Ground-state bootstrap of three planar rotors with nematic coupling

The angles φⱼ have period 2π, and nⱼ = −i ∂/∂φⱼ has no cut-off. H = n₁² + n₂² + n₃² + V, with
  V = 2 cos 2φ₁ + 2 cos 2φ₂ + 2 cos 2φ₃ − 2 cos(2φ₁ − 2φ₃) − 2 cos(2φ₂ − 2φ₃).
Bound the ground energy E₀ on both sides.

Bounds are rounded outwards (lower ones down, upper ones up). Gaps and growth factors come from the printed numbers.

The ground state is invariant under φ₃ → φ₃ + π, φ₂ → φ₂ + π, φ₁ → φ₁ + π, (φ₁, φ₂, φ₃) → (−φ₁, −φ₂, −φ₃) and (φ₁, φ₂) → (φ₂, φ₁). For an angle θ, write i[H, θ] = 2κm with [θ, m] = i, and V′ = i[m, V]. The stationarity of m sin tθ is the recursion 2κt⟨m cos tθ m⟩ = ⟨V′ sin tθ⟩ − ½κt³⟨cos tθ⟩. For instance, at t = 1:
  θ = 2φ₁: κ = 4, m = 0.5n₁, V′ = −2 sin 2φ₁ + 2 sin(2φ₁ − 2φ₃)
    ⟨m cos θ m⟩ = −0.125 − 0.25⟨cos 2φ₁⟩ + 0.125⟨cos 2φ₃⟩ + 0.125⟨cos 4φ₁⟩ − 0.125⟨cos(4φ₁ − 2φ₃)⟩
  θ = 2φ₁ − 2φ₃: κ = 8, m = 0.25n₁ − 0.25n₃, V′ = −sin 2φ₁ + sin 2φ₃ + 2 sin(2φ₁ − 2φ₃) + sin(2φ₂ − 2φ₃)
    ⟨m cos θ m⟩ = (2 − ⟨cos 2φ₁⟩ − ⟨cos 2φ₃⟩ − 8⟨cos(2φ₁ − 2φ₃)⟩ + ⟨cos(2φ₁ − 2φ₂)⟩ + ⟨cos(4φ₁ − 2φ₃)⟩ + ⟨cos(2φ₁ − 4φ₃)⟩ − 2⟨cos(4φ₁ − 4φ₃)⟩ − ⟨cos(2φ₁ + 2φ₂ − 4φ₃)⟩)/32
  θ = 2φ₃: κ = 4, m = 0.5n₃, V′ = −2 sin 2φ₃ − 2 sin(2φ₁ − 2φ₃) − 2 sin(2φ₂ − 2φ₃)
    ⟨m cos θ m⟩ = −0.125 + 0.125⟨cos 2φ₁⟩ + 0.125⟨cos 2φ₂⟩ − 0.25⟨cos 2φ₃⟩ + 0.125⟨cos 4φ₃⟩ − 0.125⟨cos(2φ₁ − 4φ₃)⟩ − 0.125⟨cos(2φ₂ − 4φ₃)⟩

For a real periodic F, H is the local energy ε = (H exp F)/exp F plus a positive form in the operators ∂ⱼ − ∂ⱼF. Take
  F = −0.41 cos 2φ₁ − 0.41 cos 2φ₂ − 0.42 cos 2φ₃ + 0.16 cos(2φ₁ − 2φ₃) + 0.16 cos(2φ₂ − 2φ₃)
  ∂₁F = 0.82 sin 2φ₁ − 0.32 sin(2φ₁ − 2φ₃)
  ∂₂F = 0.82 sin 2φ₂ − 0.32 sin(2φ₂ − 2φ₃)
  ∂₃F = 0.84 sin 2φ₃ + 0.32 sin(2φ₁ − 2φ₃) + 0.32 sin(2φ₂ − 2φ₃)
  ε = −1.23 + 0.6288 cos 2φ₁ + 0.6288 cos 2φ₂ + 0.8448 cos 2φ₃ + 0.3362 cos 4φ₁ − 0.72 cos(2φ₁ − 2φ₃) − 0.1024 cos(2φ₁ − 2φ₂) + 0.3362 cos 4φ₂ − 0.72 cos(2φ₂ − 2φ₃) + 0.3528 cos 4φ₃ − 0.2624 cos(4φ₁ − 2φ₃) − 0.2688 cos(2φ₁ − 4φ₃) − 0.2624 cos(4φ₂ − 2φ₃) − 0.2688 cos(2φ₂ − 4φ₃) + 0.1024 cos(4φ₁ − 4φ₃) + 0.1024 cos(2φ₁ + 2φ₂ − 4φ₃) + 0.1024 cos(4φ₂ − 4φ₃)
A sum of squares proves ε ≥ −4, so E₀ ≥ −4.

At level L, an operator O combines products of up to L of V's exponentials, and of up to L − 1 with one nⱼ. Every state has ⟨O†O⟩ ≥ 0, and the ground state is stationary and has ⟨O†[H, O]⟩ ≥ 0 too. The least and greatest ⟨H⟩ that they allow bound E₀, by exactly checked semidefinite duals. The gap is from the lower bound to the best trial energy, relative to the energy gained from V, −E₀ ≈ 2.59.

L | operators | lower, from ⟨O†O⟩ alone | lower | upper | gap | seconds
1 | 14 | −3.63 | −3.21 | none | 0.24 | 0.2
2 | 78 | −2.70 | −2.5943 | −0.17 | 0.0020 | 4

Trial states give E₀ ≤ −2.41 (a product state) and E₀ ≤ −2.5892 (all |nⱼ| ≤ 9). With constraints left out at level 2:

restriction | lower | distance from the best trial energy grows by
no exponential multiplies an nⱼ | −2.73 | ×28
⟨O†[H, O]⟩ ≥ 0 only at level 1, stationarity kept | −2.680 | ×18
no product of two exponentials | −2.73 | ×28
no new operator uses 2φ₁ or 2φ₂ | −2.72 | ×26
no new operator uses 2φ₁ − 2φ₃ or 2φ₂ − 2φ₃ | −2.671 | ×16

The constraints bound other means too. The last two columns are uncertified.

mean of | certified at level 2, with ⟨H⟩ ≤ the trial energy | an optimum of ⟨O†O⟩ ≥ 0 at level 1 | product state
cos(2φ₁ − 2φ₃) | [0.410, 0.437] | 0.50 | 0.35
cos 2φ₁ | [−0.559, −0.531] | −0.60 | −0.56
cos 2φ₃ | [−0.618, −0.584] | −0.64 | −0.63
n₁² | [0.706, 0.790] | 0.62 | 0.74
n₁n₂ | [−0.022, −0.004] | −0.026 | 0 within 10⁻⁴
n₃² | [0.93, 1.06] | 0.81 | 0.99

Second-order perturbation theory gives −2.000, which is provably too high. The harmonic approximation min V + ½Σω, with min V ≈ −10 and ω ≈ 4, 5.66, 8, gives −1.17, which is provably too high.